Bounds on the lowest ²B₂ and ⁴B₂ levels of BeHe₂⁵⁺ (isosceles triangle with apex angle 120°, R = 0.6 bohr)

Three electrons move in the continuum around fixed nuclei: He(1) and He(2) are each a distance R from Be, at an angle of 120°, where R = 0.6. In atomic units Ĥ = h₁ + h₂ + h₃ + 1/r₁₂ + 1/r₁₃ + 1/r₂₃, with h = −∇²/2 − 2/r_He(1) − 4/r_Be − 2/r_He(2). Energies omit the nuclear repulsion, 2·8/0.6 + 4/1.0392 ≈ 30.516. The point group is C2v, with He(1) at (0, 0.52, −0.15), Be at (0, 0, 0.15) and He(2) at (0, −0.52, −0.15). In each of the sectors ²B₂ (transforming like y) and ⁴B₂, the levels are E₀ ≤ E₁ ≤ …, with each multiplet counted once. Enclose E₀.

Bounds are rounded outwards (lower ones and ρ down, upper ones up). Percentage gaps come from the printed numbers.

The simplest bound unites the centres. With the hydrogen-like g_A = −∇²/2 − 8/r_A, h = (1/4)g_He(1) + (1/2)g_Be + (1/4)g_He(2), so dropping the repulsion and filling each g's shells gives at least −72 for doublets (1s² 2s) and −48 for quartets (1s 2s 2p). The states of h below −1.54 are counted by the eigenvalues above 1 of its Birman–Schwinger kernel. Expanding that in 1950 Sturmians, with a bound on the rest, shows that eigenvalue number 31 is at most 0.938, so there are only 30: 13×a₁ + 7×b₂ + 7×b₁ + 3×a₂. Gaussian orbitals |i⟩ approximate those, and 5×a₁ + 2×b₂ + a₂ + 2×b₁ more allow for correlation. Bounds on their residuals prove h ≥ Σ eᵢ|i⟩⟨i| − 1.54(1 − P), where P projects on all 40. These are the main ones used below, with their radius about the centre of charge, their mean inverse distance from each kind of centre (which shows where they sit) and their e:

orbital | √⟨r²⟩ | ⟨1/r_He(1)⟩ | ⟨1/r_Be⟩ | e
1a₁ | 0.423 | 1.76 | 4.02 | −14.753
1b₂ | 0.756 | 1.99 | 1.59 | −8.166
2a₁ | 0.811 | 1.55 | 1.82 | −7.101
1b₁ | 0.895 | 1.18 | 1.45 | −6.151
3a₁ | 1.1 | 1.01 | 1.42 | −5.440
4a₁ | 1.3 | 1.08 | 0.93 | −3.931
2b₂ | 1.4 | 0.93 | 0.92 | −3.682
1a₂ | 1.4 | 0.87 | 0.85 | −3.535
3b₂ | 1.8 | 0.81 | 0.76 | −3.444
5a₁ | 1.6 | 0.76 | 0.82 | −3.314
4b₂ | 2.4 | 0.54 | 0.53 | −2.068

Without repulsion a configuration has its bare energy, the sum of its e. Bazley's projection restores part of the repulsion: by Cauchy–Schwarz, 1/r₁₂ is at least the operator that is (Q r₁₂ Q)⁻¹ on a set Q of orbital pairs and 0 elsewhere. One use of it is to split Ĥ into pairs, as half the sum of hᵢ + hⱼ + 2/rᵢⱼ. Each term is then above −20.438 (³B₂) as a triplet and −25.144 (¹A₁) as a singlet. That gives (3/4)(−20.438 − 25.144) ≥ −34.187 for doublets, which have on average 3/2 pairs of each kind, and (3/2)(−20.438) ≥ −30.657 for quartets, whose three pairs are all triplets. With the three projected repulsions kept together, a state with an electron outside P is only known to lie above the other two electrons' bound plus that electron's −1.54. That is a ceiling on the bounds, at −27.249 − 1.54 = −28.789 for doublets and −21.653 − 1.54 = −23.193 for quartets. With all pairs in Q, the sectors with the lowest bounds are:

sector | lowest configuration | bare | configurations | E₀ ≥
²B₂ | (1a₁)² 1b₂ | −14.753 − 14.753 − 8.166 = −37.672 | 5325 | −32.788
²A₁ | (1a₁)² 2a₁ | −14.753 − 14.753 − 7.101 = −36.607 | 5790 | −31.830
²B₁ | (1a₁)² 1b₁ | −14.753 − 14.753 − 6.151 = −35.657 | 5325 | −31.071
²A₂ | (1a₁)² 1a₂ | −14.753 − 14.753 − 3.535 = −33.041 | 4880 | −29.305
⁴B₂ | 1a₁ 1b₂ 2a₁ | −14.753 − 8.166 − 7.101 = −30.020 | 2487 | −26.570
⁴A₂ | 1a₁ 1b₂ 1b₁ | −14.753 − 8.166 − 6.151 = −29.070 | 2362 | −25.686
⁴B₁ | 1a₁ 2a₁ 1b₁ | −14.753 − 7.101 − 6.151 = −28.005 | 2487 | −24.712
⁴A₁ | 1a₁ 2a₁ 3a₁ | −14.753 − 7.101 − 5.440 = −27.294 | 2544 | −24.300

The next bare energies in ²B₂ are (1a₁)² 2b₂ at −33.188, (1a₁)² 3b₂ at −32.950 and (1a₁)² 4b₂ at −31.574. The next bare energies in ⁴B₂ are 1a₁ 1b₂ 3a₁ at −28.359, 1a₁ 1b₂ 4a₁ at −26.850 and 1a₁ 1b₂ 5a₁ at −26.233. With Q limited to pairs of the lowest orbitals (140 s in all), the ceiling and the first two levels' bounds are:

orbitals | ²B₂ ceiling | E₀ ≥ | E₁ ≥ | ⁴B₂ ceiling | E₀ ≥ | E₁ ≥
2 | −29.127 | −33.367 | −31.270 | −23.395 | −28.889 | −27.228
3 | −29.075 | −33.303 | −31.218 | −23.317 | −27.218 | −26.875
4 | −29.069 | −33.297 | −31.212 | −23.317 | −27.218 | −26.875
6 | −29.018 | −33.216 | −31.161 | −23.296 | −26.841 | −25.532
9 | −29.014 | −33.159 | −29.716 | −23.270 | −26.795 | −25.485
13 | −29.001 | −33.145 | −29.702 | −23.270 | −26.764 | −25.476
30 | −28.976 | −33.098 | −29.653 | −23.257 | −26.732 | −25.420
35 | −28.953 | −33.048 | −29.617 | −23.250 | −26.689 | −25.400
40 | −28.789 | −32.788 | −29.417 | −23.193 | −26.570 | −25.285

For a normalized ψ of K symmetrized correlated Gaussians, λ = ⟨Ĥ⟩ is an upper bound and r = (Ĥ − λ)ψ is the residual. If λ < ρ ≤ E₁, then (Ĥ − E₀)(Ĥ − ρ) ≥ 0, which gives Temple's E₀ ≥ λ − ‖r‖²/(ρ − λ). Even with half its kinetic energy, h is certified to stay above −24. So with T the electrons' kinetic energy and any s > 0, Ĥ + c ≥ (T + s)/2 for c = 72 + s/2. Dividing the product by Ĥ + c discounts the residual's short wavelengths, and gives the weighted bound E₀ ≥ λ − μ(ρ + c)/(ρ − λ) for a certified μ ≥ 2⟨r|(T + s)⁻¹|r⟩. Both norms are rounded up far enough to cover the rounding of λ.

²B₂ has ρ = −29.417, s = 20 and c = 82:

K | λ | ‖r‖² | μ | Temple's bound | weighted bound | seconds
4 | −32.153 | 94.7 | 0.526 | −66.8 | −42.263 | 0.2
8 | −32.391 | 69.6 | 0.262 | −55.8 | −37.024 | 0.4
16 | −32.489 | 47.1 | 0.103 | −47.9 | −34.253 | 1.0
32 | −32.533 | 29.4 | 0.0320 | −41.97 | −33.074 | 3.5
64 | −32.545 | 15.7 | 0.00835 | −37.57 | −32.686 | 14
128 | −32.5490 | 7.03 | 0.00194 | −34.80 | −32.5816 | 53
256 | −32.54969 | 3.74 | 0.000400 | −33.75 | −32.55641 | 220

In the last row ρ − λ = 3.13269, so the weighted bound subtracts 0.000400·52.583/3.13269 ≤ 0.00672.

⁴B₂ has ρ = −25.285, s = 20 and c = 82:

K | λ | ‖r‖² | μ | Temple's bound | weighted bound | seconds
4 | −25.975 | 97.8 | 0.714 | −167.8 | −84.663 | 0.3
8 | −26.259 | 73.8 | 0.341 | −102.1 | −46.116 | 0.6
16 | −26.432 | 45.4 | 0.119 | −66.1 | −32.317 | 1.9
32 | −26.486 | 27.5 | 0.0406 | −49.4 | −28.404 | 4.5
64 | −26.504 | 14.9 | 0.0121 | −38.8 | −27.067 | 15
128 | −26.508 | 7.84 | 0.00294 | −32.92 | −26.645 | 57
256 | −26.5097 | 4.37 | 0.000704 | −30.08 | −26.5424 | 230

In the last row ρ − λ = 1.2247, so the weighted bound subtracts 0.000704·56.715/1.2247 ≤ 0.0327.

Here are the lower bounds together. In brackets is each one's gap to the best upper bound, relative to the ionization energy (the ion's ground energy, from a separate trial function, less this level's upper bound: −27.075 + 32.549 = 5.474 for ²B₂) and the mean electron repulsion (3.347 for ⁴B₂).

method | ²B₂ | ⁴B₂
united centres | −72 (721%) | −48 (642%)
bare | −37.672 (94%) | −30.020 (105%)
pairs | −34.187 (30%) | −30.657 (124%)
Bazley, 40 orbitals | −32.788 (4.4%) | −26.570 (1.8%)
Temple | −33.75 (22%) | −30.08 (107%)
weighted | −32.55641 (0.12%) | −26.5424 (0.98%)
E₀ ∈ | [−32.55641, −32.54969] | [−26.5424, −26.5097]

⁴B₂ − ²B₂ is in [6.00729, 6.04671], and the first row whose bound on ⁴B₂ proves that order is "bare". Adding at least 30.515 for the centres puts ²B₂ above −2.042, at least 13.555 above separated ground-state Be²⁺ + He⁺ + He²⁺ (at most −(4 − 5/16)² − 2 ≤ −15.597, by a screened 1s² trial function). Adding at least 30.515 for the centres puts ⁴B₂ above 3.972, at least 15.972 above separated ground-state Be³⁺ + He⁺ + He⁺ (−8 − 2 − 2 = −12). The lowest doublet is ²B₂, as the same methods give ²A₁ ≥ −31.830, ²B₁ ≥ −31.071 and ²A₂ ≥ −29.305. The lowest quartet is ⁴B₂, as the same methods give ⁴A₂ ≥ −25.686, ⁴B₁ ≥ −24.712 and ⁴A₁ ≥ −24.300. The last trial functions have these means, which are not bounds (Σ runs over the electrons or their pairs, and equivalent centres are averaged):

state | kinetic energy | r₁₂ | Σ1/rᵢⱼ | Σ1/r_He(1) | Σ1/r_Be
²B₂ | 19.547 | 0.826 | 4.811 | 5.361 | 8.866
⁴B₂ | 18.831 | 1.06 | 3.347 | 5.092 | 7.080